Certified bond orders and spin densities of a C₁₂H₁₂ non-Kekulé diradical with one square in the extended Hubbard model

The molecule is C₁₂H₁₂, with the SMILES [CH2]C(=CC=C)C=C([CH2])C1=CC=C1. Its 12 carbons, numbered in that order, have one π orbital each, and the 12 bonds are 1–2–3–4–5, 6–7–8, 9–10–11–12, 2–6, 7–9 and 9–12. The Hamiltonian is H = −t Σ hᵢⱼ + U Σ nᵢ↑nᵢ↓ + V Σ (nᵢ − 1)(nⱼ − 1), where hᵢⱼ = Σσ (c†ᵢσ cⱼσ + h.c.) hops along a bond. Here t = 1, U = 4 and V = 1 on the bonds, so energies are in units of t.

Consider the lowest state of this finite lattice model with 12 π electrons and total spin S = Sᶻ = 1, or the equal mixture if there are several. We bound its expectation values of 12 local operators X, such as h₄₅, Sᶻ₁, n₁↑n₁↓ and S₄·S₅. A bond's order is ⟨hᵢⱼ⟩/2.

Bounds are rounded outwards (lower ones down, upper ones up, after a tiny safety margin that can shift even round values). Ratios and percentages come from the printed numbers.

The Hückel levels are ±2.280, ±1.927, ±1.414, ±1.043 and 0 (four times), so 12 free electrons leave an open shell, with four in the four orbitals at 0. A Lanczos vector of spin 1 over 627,264 determinants shows that the lowest triplet has ⟨H⟩ ≤ −7.4376, against −6.5975 for the best determinant found, a correlation energy of 0.8401. So that triplet's ⟨X⟩ lies between the least and greatest values over all moments that obey its ceiling on ⟨H⟩, make ⟨A†B⟩ a positive semidefinite matrix, and have ⟨A†Z⟩ = 0 for Z = Σnᵢ − 12 and the total Sᶻ − 1 and S⁺. They are also invariant under particle–hole conjugation and the symmetry (10↔12). A and B run over 1, cᵢσ, nᵢ, nᵢ↑nᵢ↓, cᵢ↑cᵢ↓ and the spins Sᵢ and the families below, together with adjoints, spin-rotated images and i ↔ j.

level | added | moments | ⟨H⟩ ≥ | room under the ceiling | room/correlation energy | seconds for all X
1 | nᵢ↓cᵢ↑ on the 12 atoms | 636 | −9.8692 | 2.4316 | 289% | 7.2
2 | c†ᵢσ cⱼσ′ and cᵢσ cⱼσ′ on the 12 bonds | 1458 | −8.4158 | 0.9782 | 116% | 46
3 | Sᶻᵢcⱼ↑ + S⁻ᵢcⱼ↓ on the 12 bonds | 1968 | −7.8745 | 0.4369 | 52% | 97
4 | stationarity conditions, ⟨[H, A†B]⟩ = 0, true of any eigenstate, for A and B of the form cᵢ↑ or nᵢ↓cᵢ↑ | 2178 | −7.8733 | 0.4357 | 52% | 180

Each end of each interval on ⟨X⟩ has its own verified certificate.

X | level 1 | level 2 | level 3 | level 4 | symmetry-averaged trial state
h₁₂ | [−1.22, 2.01] | [−0.40, 1.96] | [0.037, 1.817] | [0.096, 1.802] | 1.099
h₂₃ | [−1.20, 2.01] | [−0.41, 1.90] | [0.022, 1.695] | [0.057, 1.673] | 0.867
h₂₆ | [−1.21, 2.01] | [−0.39, 1.91] | [0.039, 1.713] | [0.071, 1.689] | 0.890
h₄₅ | [−1.22, 2.01] | [−0.33, 2.00] | [0.152, 1.923] | [0.209, 1.909] | 1.291
h₇₉ | [−1.20, 2.01] | [−0.40, 1.81] | [0.008, 1.620] | [0.014, 1.615] | 0.749
h₄₅ − h₇₉ | [−2.59, 2.91] | [−1.57, 2.00] | [−0.993, 1.554] | [−0.938, 1.504] | 0.542
Sᶻ₁ | [−0.31, 0.51] | [−0.31, 0.51] | [−0.306, 0.500] | [−0.304, 0.480] | 0.323
Sᶻ₂ | [−0.31, 0.51] | [−0.30, 0.44] | [−0.265, 0.317] | [−0.234, 0.253] | −0.130
n₁↑n₁↓ | [−0.01, 0.50] | [−0.01, 0.35] | [0.000, 0.235] | [0.001, 0.231] | 0.073
n₂↑n₂↓ | [−0.01, 0.49] | [0.01, 0.39] | [0.046, 0.306] | [0.048, 0.300] | 0.151
S₄·S₅ | [−0.76, 0.76] | [−0.74, 0.26] | [−0.683, 0.133] | [−0.679, 0.123] | −0.423
S₇·S₉ | [−0.74, 0.74] | [−0.65, 0.26] | [−0.547, 0.171] | [−0.546, 0.171] | −0.153

No level proves that bond 4–5 has a higher order than 7–9 or that the spin density on atom 2 is negative, as in the trial state. Subtracting level 4's intervals of h₄₅ and h₇₉ would give [−1.406, 1.895], 1.35 times as wide as bounding the difference itself. Stationarity narrows the intervals by 0.1% for S₇·S₉ up to 16% for Sᶻ₂.

A worse trial state raises the ceiling. At level 3 the interval for h₇₉ then grows like this:

ceiling raised by | room | interval | width/√room
0 | 0.4369 | [0.008, 1.620] | 2.4
0.4 | 0.8369 | [−0.335, 1.808] | 2.3
1 | 1.4369 | [−0.711, 1.939] | 2.2
7 | 7.4369 | [−2.001, 2.001] | 1.5

From the first row to the third, the width goes as the room to the power 0.42.